A donor in a flat parabolic dot

The confinement has ω_x = 0.5 and ω_y = 1. In effective atomic units and without spin, H = ½p² + 0.125x² + ½y² − 1/r. Enclose E, the lowest level with odd parity under x → −x and odd parity under y → −y, in the 2D continuum.

Bounds, including intermediate ones, are rounded outwards (lower ones down, upper ones up). Gaps and percentages come from the printed numbers.

Expanded, H = H₀ − 1/r with H₀ = ½p² + 0.125x² + ½y². Its normal modes have Ω = 0.5 along x, with one quantum of 0.5 for the odd parity; Ω = 1 along y, with one quantum of 1 for the odd parity. So its spectrum in the sector starts at E₀ = 2.25.

Dropping the harmonic terms leaves the Coulomb level n = 5/2, so E ≥ −2/25. Giving 0.12p² to the attraction puts its level n = 5/2 at −0.08/0.24. Then H₀ − 0.12p² starts at 2.25·√0.76 ≥ 1.9615. Together, E ≥ 1.6281. From above, the trial function r² e^(−λr) with n, abs(m) = 5/2, 2 has ⟨H⟩ = 0.5λ² − 0.4λ + 3.28125/λ², and λ = 1.7 gives E ≤ 1.9004.

To prove E ≥ ε, show that H − ε has no negative eigenvalue. For a share t of the kinetic energy, write H − ε = [t(p² + λ²)/2 − 1/r] + W. The bracket is diagonal in the Sturmians, which are Coulomb functions with the common exponent λ and ⟨1/r⟩ = 1. Its entries are tλn − 1, with n = radial nodes + |m| + ½, so only the first few are negative. If W ≥ 0, then W ≥ WP(PWP)⁻¹PW for any projector P (Aronszajn), and with P on a few Sturmians that leaves a finite matrix. For one function φ, with w = ⟨s, Wφ⟩ on each Sturmian s, the determinant changes sign, so that one negative eigenvalue is lifted, if ⟨φ, Wφ⟩ + Σw²/(tλn − 1) < 0. Sturmians left out of a table have w = 0.

Take t = 0.1844, λ = 2 and ε = 1.662. Then H₀ − 0.0922p² starts at 2.25·√0.8156 ≥ 2.0319. That is at least ε + tλ²/2 = 2.0308, so W ≥ 0. For the single Sturmian φ with n, abs(m) = 5/2, 2,
  Wφ = [4.078/r − 3.662 + 0.125x² + ½y²]φ.
The table has each operator's element between s and φ at λ = 1. By scaling, w is their sum with the weights −3.662/2 = −1.831, 0.125/2³ = 0.015625 and 0.5/2³ = 0.0625, plus 4.078 for s = φ.
s (n, abs(m)) | overlap | x² | y² | w | tλn − 1 | w²/(tλn − 1)
5/2, 2 | 5/2 | 105/8 | 105/8 | 0.5259 | −0.078 | −3.546
7/2, 2 | −√5/2 | −63√5/8 | −63√5/8 | 0.6714 | 0.2908 | 1.550
9/2, 2 | 0 | 21√15/8 | 21√15/8 | 0.7943 | 0.6596 | 0.9565
9/2, 4 | 0 | 9√105/8 | −9√105/8 | −0.5404 | 0.6596 | 0.4427
11/2, 2 | 0 | −3√35/8 | −3√35/8 | −0.1733 | 1.0284 | 0.02920
11/2, 4 | 0 | −3√105/8 | 3√105/8 | 0.1801 | 1.0284 | 0.03154
The last column and ⟨φ, Wφ⟩ = 0.5259 add up to −0.010 < 0. That lifts the bracket's only negative entry, so E ≥ 1.662.

Now P takes all Sturmians with n ≤ N. The upper bound is Rayleigh–Ritz's in the same shells, with its own λ, and both are checked in interval arithmetic.
N | functions | λ | t | lower | upper | gap/binding | seconds, given λ
5/2 | 1 | 2 | 0.1843 | 1.661 | 1.91 | 0.43 | 0.03
7/2 | 2 | 2.6 | 0.1284 | 1.666 | 1.79 | 0.21 | 0.02
9/2 | 4 | 2.1 | 0.1711 | 1.6710 | 1.701 | 0.052 | 0.02
13/2 | 9 | 2.5 | 0.1346 | 1.67225 | 1.6760 | 0.0065 | 0.02
17/2 | 16 | 2.5 | 0.1345 | 1.67265 | 1.67305 | 6.9e-4 | 0.02
23/2 | 30 | 3 | 0.102 | 1.672749 | 1.6727961 | 8.2e-5 | 0.03
31/2 | 56 | 4 | 0.063 | 1.67279135 | 1.67279158 | 4.0e-7 | 0.02
λ and t are only roughly tuned in each row, so a row can do worse than an earlier bound. The binding energy obeys 0.57720842 ≤ E₀ − E ≤ 0.57720865, and relative gaps use its lower end. The earlier lower bounds fall short of the best upper one by 304% (free atom), 7.7% (shared kinetic energy) and 1.9% (one-function projection). For a host like GaN (mass 0.22, permittivity 9.5) the energy unit is 66.3 meV, so this level lies about 38.3 meV below E₀.

Keeping only the lowest angular momenta, at N = 23/2 and the same λ, with t searched afresh:
max abs(m) | its weight in ψ at N = 31/2 (uncertified) | lower | upper
2 | 0.9470 | 1.6691 | 1.757
4 | 0.0509 | 1.67259 | 1.6788
6 | 0.0020 | 1.67260 | 1.67313
8 | 7.2e-5 | 1.672714 | 1.672810

The best Ritz function's moments (uncertified), with the first trial's in brackets, are ⟨1/r⟩ ≈ 0.607 (0.680), ⟨x²⟩ ≈ 2.39 (1.82) and ⟨y²⟩ ≈ 1.38 (1.82).

Other levels, bounded the same way:
sector | level | lower | upper | level − E ≥ | ≤
even in x, even in y | 1 | −1.89475 | −1.89473 | −3.56755 | −3.56752
odd in x, even in y | 1 | 0.49025 | 0.49026 | −1.18255 | −1.18253
even in x, odd in y | 1 | 0.86251 | 0.86253 | −0.81029 | −0.81026

Varying a factor on the confining frequencies:
factor | E₀ | binding at least | at most
0.3 | 0.675 | 0.33044 | 0.33045
0.7 | 1.575 | 0.48791 | 0.48793
1 | 2.25 | 0.57720 | 0.57721
1.4 | 3.15 | 0.67746 | 0.67749